How low can the lattice energy of rigid-ion MnGeF₆ be, over all crystal structures?

Ions are modelled as classical hard spheres with central point charges: Mn²⁺ of radius 0.85 Å, Ge⁴⁺ of radius 0.5 Å and F⁻ of radius 1.35 Å. Two ions that don't overlap have the energy Z_i Z_j/r, with r in Å, so the unit is e²/(4πε₀ Å), about 14.4 eV. The radii only define a model, which needn't reproduce a real compound. Bound E₀, the infimum of the Ewald energy per formula unit over all periodic arrangements with the composition MnGeF₆, at any density and with any cell.

Bounds are rounded outwards (lower ones down, upper ones up), and the separate crystals' energies up. Gaps come from the printed bounds, as does the final percentage saved, which is rounded up.

Onsager spreads each charge over its ion's surface. By Newton's theorem no pair energy changes, and the total with the self-energies Z²/(2R) is a nonnegative field energy. So E₀ ≥ −(4/0.85 + 16/0.5 + 6/1.35)/2 ≈ −(4.7059 + 32 + 4.4444)/2 ≥ −20.6. Shells of like sign may overlap, since that only lowers their repulsion. So the cations' shells can grow by δ if the anions' shrink by δ. The best δ solves 4/(0.85 + δ)² + 16/(0.5 + δ)² = 6/(1.35 − δ)², and δ = 0.68 gives E₀ ≥ −(4/1.53 + 16/1.18 + 6/0.67)/2 ≈ −(2.6144 + 13.5593 + 8.9552)/2 ≥ −12.57.

The contact distances are Mn–Mn 1.7, Mn–Ge 1.35, Mn–F 2.2, Ge–Ge 1, Ge–F 1.85, F–F 2.7, and the radius ratios are 0.63 and 0.37. Each structure type (or its antitype) below has its free parameters tuned within a range and is shrunk until ions touch. Only the nearest shells are listed.
type | F around Mn | F around Ge | touching, to 0.5% | volume (Å³) | E, at most
NaSbF₆ | 6 at 2.21, 24 at 4.54 | 6 at 1.91, 24 at 4.67 | Mn–F, F–F | 139 | −9.506
The first is Fm-3m with a = 8.229, Mn at (1/2, 1/2, 1/2), Ge at (0, 0, 0), F at (0.232, 0, 0). Separate crystals, MnF₂ (rutile type, −2.186) + GeF₄ (SnF₄ type, −7.267), give −9.453.
The NaSbF₆ type lies 3.064 above the better smearing bound. No shells overlap in it, so all of that is field energy.

More generally, replace each pair energy by a smooth h_ij(r) that is no larger beyond contact. If the matrix of Fourier transforms ĥ_ij(k) is positive semidefinite, the sum of h over all pairs and self-pairs is a sum of squares over k, so E₀ ≥ −[h_MnMn(0) + h_GeGe(0) + 6h_FF(0)]/2. A semidefinite program takes h_ij as a Gaussian-smoothed pair energy plus a polynomial in r² times a Gaussian, and interval arithmetic verifies it. Its dual is the relaxed optimum, a set of neighbour shells (uncertified, and counted only above 0.02 neighbours) that no crystal need have. Gaps are relative to the best lattice energy found.
method | F touching Mn | F touching Ge | h_MnMn(0), h_GeGe(0), h_FF(0) | lower bound | gap | seconds (per Gaussian width)
ionic radii | – | – | 4.706, 32.000, 0.741 | −20.6 | 117% | –
shifted radii | – | – | 2.614, 13.559, 1.493 | −12.57 | 32% | –
degree 3 | 3.59 | 8.55 | 1.989, 9.622, 1.502 | −10.312 | 8.5% | 0.4
degree 7 | 3.78 | 8 | 2.0005, 9.6888, 1.4296 | −10.134 | 6.6% | 0.6
degree 15 | 3.87 | 7.9 | 1.9972, 9.6798, 1.4255 | −10.115 | 6.4% | 1.8
degree 23 | 3.87 | 7.9 | 1.9971, 9.6794, 1.4254 | −10.115 | 6.4% | 2.8
So −10.115 ≤ E₀ ≤ −9.506.

nearest shells | relaxed optimum | NaSbF₆ type
Mn around Mn | 0.51 at 5.44, 0.52 at 7.54 | 12 at 5.82, 6 at 8.23
Ge around Mn | 3.09 at 4.06, 3.45 at 5.06 | 6 at 4.11, 8 at 7.13
F around Mn | 3.87 at 2.20, 14.4 at 4.25 | 6 at 2.21, 24 at 4.54
Ge around Ge | 5.53 at 3.72, 8.04 at 4.68 | 12 at 5.82, 6 at 8.23
F around Ge | 7.9 at 1.85, 33.6 at 3.90 | 6 at 1.91, 24 at 4.67
F around F | 11.9 at 2.70, 15.1 at 4.14 | 4 at 2.70, 4 at 3.12
Without the hard cores between like charges, the bound falls to −11.32, and the optimum has F–F pairs at 1.80.

So forming MnGeF₆ from the separate crystals above can save at most 7.1% of their lattice energy.